Spin conditions in density-matrix bounds: CoCH, (12e, 8o)

The model geometry, chosen for the triplet, is Cs, with these bond lengths in Å: Co–C 1.64; C–H 1.12. Angle: H–C–Co 143°. H is the Coulomb Hamiltonian of 12 electrons in the 8 natural orbitals of a CASSCF/cc-pVDZ solution, averaged equally over ³A′ and ⁵A′, with 11 inner orbitals (9 a′, 2 a″) kept full. This finite model is defined by its integrals in double precision, and its lower bounds say nothing about the continuum.

Orbitals (Cs labels; main atomic weights):
1 (a′): σ(Co–C); C 2p 51%, C 2s 20%
2 (a′): π(Co–C); Co 3d 83%, C 2p 12%
3 (a″): π(Co–C); Co 3d 77%, C 2p 23%
4 (a′), 5 (a″), 6 (a′): Co 3d
7 (a′): π*(Co–C); C 2p 76%, Co 3d 10%
8 (a″): π*(Co–C); C 2p 72%, Co 3d 23%

The determinant Φ with occupations |22222110⟩ and unpaired spins up lies at −1419.4548 hartree. E is H's lowest triplet eigenvalue, in millihartree (mEh) from there, and −E will be called the correlation energy. How much does each way of imposing the spin tighten the lower bound, and can the bounds order the triplet and the quintet of this H?

Energy bounds are rounded outwards (lower ones down, upper ones up). The gaps and percentages that follow come from the printed numbers.

⟨H⟩ is linear in the one- and two-electron density matrices (the moments), so its minimum under conditions that every state obeys is a lower bound, here certified in interval arithmetic. The minimizing moments are called the optimum. With annihilators a, occupations n = a†a and their total N, ⟨B†B⟩ ≥ 0 for any linear combination B of monomials aa (D), a†a† (Q) or a†a (G). For aaa (T1) or a†aa (T2), the three-electron terms cancel in ⟨B†B + BB†⟩ ≥ 0. T2′ is ⟨B†B + CC†⟩ ≥ 0, where C is of type a†aa and B adds single annihilators to it.

Full CI (183 ³A′ functions) gives a state Ψ with the leading weights |22222110⟩ 0.411, |22212210⟩ 0.225, |22122111⟩ 0.140, |22022112⟩ 0.057, |22112211⟩ 0.052, |22012212⟩ 0.030 and occupations 1.998, 1.931, 1.592, 1.652, 1.977, 1.360, 1.059, 0.432. With such a weight, Φ may lie well above the Hartree–Fock determinant, which would make relative gaps look smaller. Another triplet lies only about 0.74 mEh higher, so an optimum may resemble a mixture of states more than Ψ. Ψ proves E ≤ −217.38 and is numerically exact, so a lower bound's gap to that is its own slack. The lowest singlet (¹A′, led by |21222210⟩ 0.256, |22222200⟩ 0.249) is at most −220.7 and the lowest quintet (⁵A′, led by |22221111⟩ 0.560, |22211211⟩ 0.349) is at most −201.99.

With only ⟨X(N − 12)⟩ = 0, for X = 1 or a†a, every spin is admitted. ⟨X(S_z − 1)⟩ = 0 admits every S ≥ 1. ⟨S²⟩ = 2 on spin-averaged moments admits mixtures, such as 2/3 singlet and 1/3 quintet (2/3×0 + 1/3×6 = 2). Those trial states give 2/3×(−220.7) + 1/3×(−201.99) ≈ −214.5, which is above E, so this mixture does no harm. One can also fix ⟨S²⟩ together with any S_z of the triplet. In the top component, S_z = 1, which is Ψ's and has 7 ↑ and 5 ↓ electrons, ⟨S₋S₊⟩ = 2 − 1×2 = 0, so ⟨XS₊⟩ = 0 as well.

Lower bounds on E, with gaps over the correlation energy (– was not run):
imposed | moments | DQG | DQG+T1 | DQG+T1+T2′ | seconds | ⟨S²⟩ at DQG
no spin | 583 | −252.4 (16%) | −250.6 (15%) | −236.72 (8.9%) | 0.4/0.8/7.0 | 2.23
S², averaged | 583 | −252.3 (16%) | −250.6 (15%) | −236.50 (8.8%) | 0.2/0.4/3.7 | 2.00
S_z = 1 alone | 1,524 | −239.3 (10%) | −236.36 (8.7%) | – | 1.9/3.0 | 3.02
S², S_z = 0 | 1,524 | −252.3 (16%) | −250.5 (15%) | – | 2.0/3.0 | 2.00
S², S_z = 1, S₊ | 1,524 | −235.09 (8.1%) | −232.01 (6.7%) | −222.94 (2.6%) | 2.1/3.3/33 | 2.00

The top component closes 49% of the averaged DQG gap.

With S_z = 1 alone, the DQG optimum breaks ⟨XS₊⟩ = 0 for X = a†₇↓a₇↑.
term of XS₊ | Ψ | that optimum
a†₁↑a†₇↓a₇↑a₁↓ | 0.000 | 0.000
a†₂↑a†₇↓a₇↑a₂↓ | −0.001 | −0.023
a†₃↑a†₇↓a₇↑a₃↓ | −0.026 | 0.009
a†₄↑a†₇↓a₇↑a₄↓ | −0.012 | 0.016
a†₅↑a†₇↓a₇↑a₅↓ | −0.004 | 0.020
a†₆↑a†₇↓a₇↑a₆↓ | −0.023 | 0.018
n₇↓ − n₇↑n₇↓ | 0.024 | 0.161
a†₇↓a†₈↑a₈↓a₇↑ | 0.044 | 0.133
sum | 0.002 (0 before rounding) | 0.334

Even in the top component, the DQG optimum violates T1, for example on orbitals 3 [π(Co–C)] and 8 [π*(Co–C)]. For B = a₈↓a₈↑a₃↓ (braces are anticommutators), {B†, B} = n₃↓n₈↑n₈↓ + (1−n₃↓)(1−n₈↑)(1−n₈↓) = 1 − n₃↓ − n₈↑ − n₈↓ + n₃↓n₈↑ + n₃↓n₈↓ + n₈↑n₈↓ has the mean 0.005 in Ψ, but −0.013 in that optimum. Alone, this inequality gives E ≥ −235.04, closing 0.3% of the gap.

There too, the DQG optimum violates T2, for example on orbitals 4, 5, 6 [Co 3d] and 7, 8 [π*(Co–C)]. Take B₁ = a†₈↑a₆↓a₄↓ and B₂ = a†₇↑a₅↓a₄↓.
rounded mean of | Ψ | DQG
{B₁†, B₁} = n₄↓n₆↓(1−n₈↑) + (1−n₄↓)(1−n₆↓)n₈↑ = n₈↑ + n₄↓n₆↓ − n₄↓n₈↑ − n₆↓n₈↑ | 0.007 | 0.285
{B₂†, B₂} = n₄↓n₅↓(1−n₇↑) + (1−n₄↓)(1−n₅↓)n₇↑ | 0.015 | −0.003
{B₁†, B₂} = −[n₄↓ + (1−n₄↓)]a†₆↓a†₇↑a₈↑a₅↓ = −a†₆↓a†₇↑a₈↑a₅↓ | −0.005 | −0.050
The last column's −0.003 for B₂ is already impossible, and the cross term makes it worse. For B = B₁ + 4B₂, ⟨B†B + BB†⟩ = 0.285 − 16×0.003 − 8×0.050 = −0.163, against 0.207 in Ψ. Alone, this 2×2 block gains next to nothing.

With averaged moments, the DQG optimum violates T1, for example on orbitals 3 [π(Co–C)] and 8 [π*(Co–C)]. For B = a₈↓a₈↑a₃↑, {B†, B} = n₃↑n₈↑n₈↓ + (1−n₃↑)(1−n₈↑)(1−n₈↓) = 1 − n₃↑ − n₈↑ − n₈↓ + n₃↑n₈↑ + n₃↑n₈↓ + n₈↑n₈↓ has the mean 0.005 in the averaged Ψ, but −0.039 in that optimum.

The quintet is bounded with averaged moments and ⟨S²⟩ = 6. With the top component's bounds and the two trial energies, that encloses its height above the triplet.
conditions | quintet ≥ | at least | at most
DQG | −212.17 | −212.17 − (−217.38) = 5.21 | −201.99 − (−235.09) = 33.10
DQG+T1 | −212.17 | −212.17 − (−217.38) = 5.21 | −201.99 − (−232.01) = 30.02
DQG+T1+T2′ | −206.85 | −206.85 − (−217.38) = 10.53 | −201.99 − (−222.94) = 20.95
DQG proves that the triplet is the lower of the two in these orbitals, and the last rung pins the splitting to a width of 10.42, or 68% of the trial energies' difference.